Proving the ground-state spin of a linear trimer of e_g ions with eight electrons as the hopping varies

The cluster has six orbitals and eight electrons, with model parameters in eV:
- ions A and C: orbitals z² and x²−y² at ε = 0, with x²−y² raised by 0.5; U = 2.5, J = 0.5
- ion B: orbitals z² and x²−y² at ε = −1, with x²−y² raised by 0.5; U = 2.5, J = 0.5
Each atom has Σ εᵢnᵢ + U Σ nᵢ↑nᵢ↓, plus Kanamori's (U − 5J/2)nᵢnⱼ − 2J Sᵢ·Sⱼ + J(c†ᵢ↑c†ᵢ↓cⱼ↓cⱼ↑ + h.c.) for each pair of its orbitals. The hopping −t Σσ (c†ᵢσ cⱼσ + h.c.) has t = 1.4 for A(z²)–B(z²) and B(z²)–C(z²); t = 0.35 for A(x²−y²)–B(x²−y²) and B(x²−y²)–C(x²−y²).

Let H(λ) be this Hamiltonian with every hopping multiplied by λ. E(S) is the finite model's lowest energy with eight electrons and total spin S. Which spin is lowest at each point of 0.2 ≤ λ ≤ 0.6?

Lower bounds are rounded down, intervals where the spin is proved are rounded inwards, and those that contain a crossing outwards. Percentages come from the printed intervals.

Values on a grid prove nothing in between, but each E is a minimum of functions linear in λ, and so is concave. It therefore lies above the chord through any two lower bounds, between their points, and below the straight line ⟨H(λ)⟩ of any one trial state, whose slope is that state's hopping energy per unit λ. The lower bounds below come from verified Cholesky factorizations (the numbers of multiplets are 105 for S = 0 and 15 for S = 2; 0.09 s in all), and the lines from the lowest state at each point, rounded upwards.

λ | E(0) ≥ | line above E(0) | E(2) ≥ | line above E(2) | other spins ≥
0.2 | 9.4364 | 9.5621 − 0.6281λ | 9.3621 | 9.6081 − 1.2292λ | 9.3842
0.3 | 9.2348 | 10.1351 − 3.0006λ | 9.2235 | 9.6781 − 1.5146λ | 9.2524
0.3075 | 9.2122 | 10.141 − 3.0201λ | 9.2121 | 9.6827 − 1.53λ | 9.2409
0.4 | 8.9224 | 10.2189 − 3.241λ | 9.0634 | 9.7331 − 1.6741λ | 8.9609
0.6 | 8.2349 | 10.4013 − 3.6104λ | 8.6821 | 10.066 − 2.3063λ | 8.2861

The lines above E(0) from λ = 0.4 and 0.6 meet at λ ≈ 0.49377, at a height of 8.6186. The nearest rival chord, under the other spins, is at 8.6445 there and clears both ends too, so S = 0 on that whole interval. Between λ = 0.2 and 0.3, the chord under E(0) minus the line 9.6081 − 1.2292λ above E(2) goes from 0.07414 to −0.00454, which gives S = 2 from 0.2 up to 0.294. Between λ = 0.4 and 0.3075, the chord under E(2) minus the line 10.2189 − 3.241λ above E(0) goes from 0.1409 to −0.0101925, which gives S = 0 from 0.4 down to 0.314. The points were chosen one at a time, each near the middle of a long stretch that was still open. Using every interval's chords and the lines from its two ends, they decide this much:

point added | proved | share of the range left open
0.2 and 0.6 | S = 2 on (0.2, 0.214); S = 0 on (0.542, 0.6) | 82%
0.4 | S = 2 on (0.2, 0.224); S = 0 on (0.366, 0.6) | 36%
0.3 | S = 2 on (0.2, 0.3068); S = 0 on (0.3082, 0.6) | 0.35%
0.3075 | S = 2 on (0.2, 0.30748); S = 0 on (0.30766, 0.6) | 0.045%

The quintet and the singlet cross somewhere in 0.30748 ≤ λ ≤ 0.30766. At λ = 0.3075 their lines' slopes are −1.53 and −3.0201, so raising λ favours the singlet.